The hyperfine ground state of an organic radical with 14 nuclei

A spin 1/2, S₁, has H = Σ A S₁·I (model values, MHz) with 1 × ¹⁴N (I = 1, A = 50), 3 × ¹⁹F (I = 1/2, A = 20), 3 × ¹H (I = 1/2, A = 15), 3 × ¹H (I = 1/2, A = −6) and 4 × ¹⁹F (I = 1/2, A = −24). Bound the lowest energy E₀.

Bounds are rounded outwards (lower ones down, upper ones up), term by term in the sums for δ. Errors come from the printed bounds.

E₀ is at least the sum of the minima of H's parts, and for spins a ≤ b a dot product lies between −a(b+1) and ab. Nucleus by nucleus, E₀ ≥ −50×(1/2)×(1 + 1) − 3×20×(1/2)×(1/2 + 1) − 3×15×(1/2)×(1/2 + 1) − 3×6×(1/2)×(1/2) − 4×24×(1/2)×(1/2) = −157.25.

Call the groups' total spins S₂ to S₆. A star of bonds has no sign problem, so by Perron–Frobenius the ground state has each at its largest size, K = 1 for S₂, 3×1/2 = 3/2 for S₃, 3×1/2 = 3/2 for S₄, 3×1/2 = 3/2 for S₅ and 4×1/2 = 2 for S₆. Lieb–Mattis gives its total spin, S = |1 + 3/2 + 3/2 − 3/2 − 2 − 1/2| = 0. The collinear state gives E₀ ≤ −(1/2)×(50×1 + 20×3/2 + 15×3/2 + 6×3/2 + 24×2) = −79.75, and group by group E₀ ≥ −50×(1/2)×(1 + 1) − 20×(1/2)×(3/2 + 1) − 15×(1/2)×(3/2 + 1) − 6×(1/2)×(3/2) − 24×(1/2)×2 = −122.25.

Slice the couplings into nested layers, each with one coupling to a sum of spins S(…):
  30 S₁·S₂ ≥ −30×(1/2)×(1 + 1) = −30
  5 S₁·S(2,3) ≥ −5×(1/2)×(5/2 + 1) = −8.75
  15 S₁·S(2,3,4) ≥ −15×(1/2)×(4 + 1) = −37.5
  −6 S₁·S₅ ≥ −6×(1/2)×(3/2) = −4.5
  −24 S₁·S₆ ≥ −24×(1/2)×2 = −24
So E₀ ≥ −104.75.

The negative couplings give at least −28.5, and the positive ones can be treated better. For spin 1/2 and A > 0 the ground state has every group up and the central spin down, mixed with single flip-flops. Its energy is −ΣAK/2 − δ, where the secular equation reads δ = Σ A²K/(2ΣAK + 2δ − A). Here 2ΣAK = 205 and A²K = 50²×1 = 2500, 20²×3/2 = 600, 15²×3/2 = 337.5. The right side falls with δ, so upper and lower bounds alternate, starting from half the largest A:
  δ ≤ 25 gives δ ≥ 2500/205 + 600/235 + 337.5/240 ≥ 12.19 + 2.55 + 1.4 = 16.14
  δ ≥ 16.14 gives δ ≤ 2500/187.28 + 600/217.28 + 337.5/222.28 ≤ 13.35 + 2.77 + 1.52 = 17.64
  δ ≤ 17.64 gives δ ≥ 2500/190.28 + 600/220.28 + 337.5/225.28 ≥ 13.138 + 2.723 + 1.498 = 17.359
  δ ≥ 17.359 gives δ ≤ 2500/189.718 + 600/219.718 + 337.5/224.718 ≤ 13.178 + 2.731 + 1.502 = 17.411
So E₀ ≥ −28.5 − (205/4 + 17.411) = −97.161.

From above, couple spins of sizes a and b to c (a ⊗ b → c), step by step. In a coupled state Sᵢ acts as gᵢS(X) (projection theorem), with g = 1 at first. Joining X to Y adds the energy G times the product S(X)·S(Y), where G = Σ A gᵢgⱼ over the bonds between them:
  Align S(1,5,6) to 4: g = 1/8 for spin 1/2, 3/8 for spin 3/2 and 1/2 for spin 2, inner bonds −6×0.75 − 24×1 = −28.5.
  Align S(2,3,4) to 4: g = 1/4 for spin 1 and 3/8 for spin 3/2.
  S(1,5,6) with S(2,3,4), 4 ⊗ 4 → 0: product (0 − 20 − 20)/2 = −20, G = 50×(1/8)×(1/4) + 20×(1/8)×(3/8) + 15×(1/8)×(3/8) = 205/64, energy −64.0625.
So E₀ ≤ −28.5 − 64.0625 = −92.5625, with S = 0.

Diagonalizing 286 states certifies −95.467 ≤ E₀ ≤ −95.466 MHz. Measured from the upper end, and relative to the 15.716 that it gains below the collinear state, the errors are 393% for nuclei, 170% for groups, 59% for layers, 11% for δ and 18% for the coupled state.